Lower bounds from spin-reflection positivity for a ring of 6 sites in the attractive Hubbard model

The six sites have one orbital each, and the six bonds are 1–2–3–4–5–6 and 1–6. The Hamiltonian is H = −t Σ hᵢⱼ + U Σ nᵢ↑nᵢ↓, where hᵢⱼ = Σσ (c†ᵢσ cⱼσ + h.c.) hops along a bond. Here t = 1 and U = −2, so energies are in units of t.

E(N) is the lowest energy of this finite lattice model with N electrons. We certify E(6) and its even neighbours.

Bounds are rounded outwards (lower ones down, upper ones up, after a tiny safety margin that can shift even round values), unless marked ≈. Differences and percentages come from the printed numbers, and errors marked < are rounded up.

Every multiplet of 6 electrons has a state with three of each spin. Its amplitudes form a 20×20 matrix W, indexed by the up and down occupations a and b. H acts as L(W) = TW + WT + D∘W, where T is the one-body operator for three spinless fermions, ∘ multiplies entries and D(a, b) = −2a·b. So D is minus a Gram matrix.

Replacing a Hermitian W by |W| can't raise that term and changes no other, so some lowest state has W₀ ⪰ 0 (Lieb). If W ≻ 0 and L(W) ⪰ eW, then E(6) tr(W₀W) = tr(W₀L(W)) ≥ e tr(W₀W). This matrix form of Barta's bound needs only 20×20 factorizations for 400 amplitudes. The one-electron levels are ±2 and ±1 (twice). W = 1 has L(W) = 2T − 6, so the lowest three give e ≈ 2×(−4.000) − 6 = −14.000. The best determinant found gives −10.99999 and a converged Lanczos vector −11.40945. Errors below are measured from the latter, as shares of the correlation energy between the two, 0.40946.

The matrix exp(−βT) is a number-projected BCS state, and multiplying its entries by exp(−gD), a Gutzwiller factor, keeps it positive. With tr W² = 1 and δ = 10⁻⁷ added to the diagonal, the largest e and the Rayleigh quotient bracket E(6) (a dash is below −100):

β | g = 0 | g = 0.05 | g = 0.1 | g = 0.2 | g = 0.3
0.3 | [−12.38, −9.3] | [−12.5, −9.1] | [−12.6, −8.9] | [−12.8, −8.5] | [−13.0, −8.1]
0.5 | [−11.84, −10.53] | [−11.95, −10.3] | [−12.07, −10.1] | [−12.28, −9.7] | [−12.5, −9.2]
0.7 | [−16.8, −11.06] | [−11.66, −10.99] | [−11.75, −10.87] | [−11.97, −10.51] | [−12.19, −10.0]
1.5 | [–, −11.13] | [−34, −11.28] | [−17.8, −11.371] | [−11.59, −11.372] | [−11.75, −11.16]
3 | [–, −11.00] | [−53, −11.18] | [−26, −11.310] | [−22, −11.385] | [−19.3, −11.25]
10 | [–, −11.00] | [–, −11.18] | [−54, −11.30] | [−30, −11.383] | [−22, −11.25]

The best lower bound here, at β = 1.5 and g = 0.2, errs by 44%, and the best upper bound, at β = 3 and g = 0.2, by 6.0%. The latter state's own lower bound is worse than that of W = 1. Lanczos vectors grown from W = 1 needn't be positive, so δ is tuned for their lower bounds.

steps | least eigenvalue of W | δ | E(6) ≥ | error | E(6) ≤ | error
4 | −0.02 | 0.1 | −11.76 | 86% | −11.138 | 66%
8 | 0.004 | 0.01 | −11.435 | 6.2% | −11.40936 | 0.022%
12 | 0.003 | 3×10⁻⁵ | −11.40958 | 0.032% | −11.40945 | <0.003%

After 16 Lanczos steps, W's eigenvalues begin 0.958, 0.202, 0.106, 0.106 and 0.083. With δ = 10⁻⁷ it proves −11.40946 ≤ E(6) ≤ −11.40945, in <0.01 s. Other sectors go the same way.

N | size of W | free electrons | E(N) ≥ | E(N) ≤ | E(N) − E(N − 2)
2 | 6 | −4.000 | −4.5569 | −4.5568 | –
4 | 15 | −6.000 | −8.0964 | −8.0963 | [−3.5396, −3.5394]
6 | 20 | −8.000 | −11.4095 | −11.4094 | [−3.3132, −3.3130]
8 | 15 | −6.000 | −12.0964 | −12.0963 | [−0.6870, −0.6868]
10 | 6 | −4.000 | −12.5569 | −12.5568 | [−0.4606, −0.4604]

So at N = 6 the next pair costs 2.6260 to 2.6264 more than the last, against 4.000 for free electrons.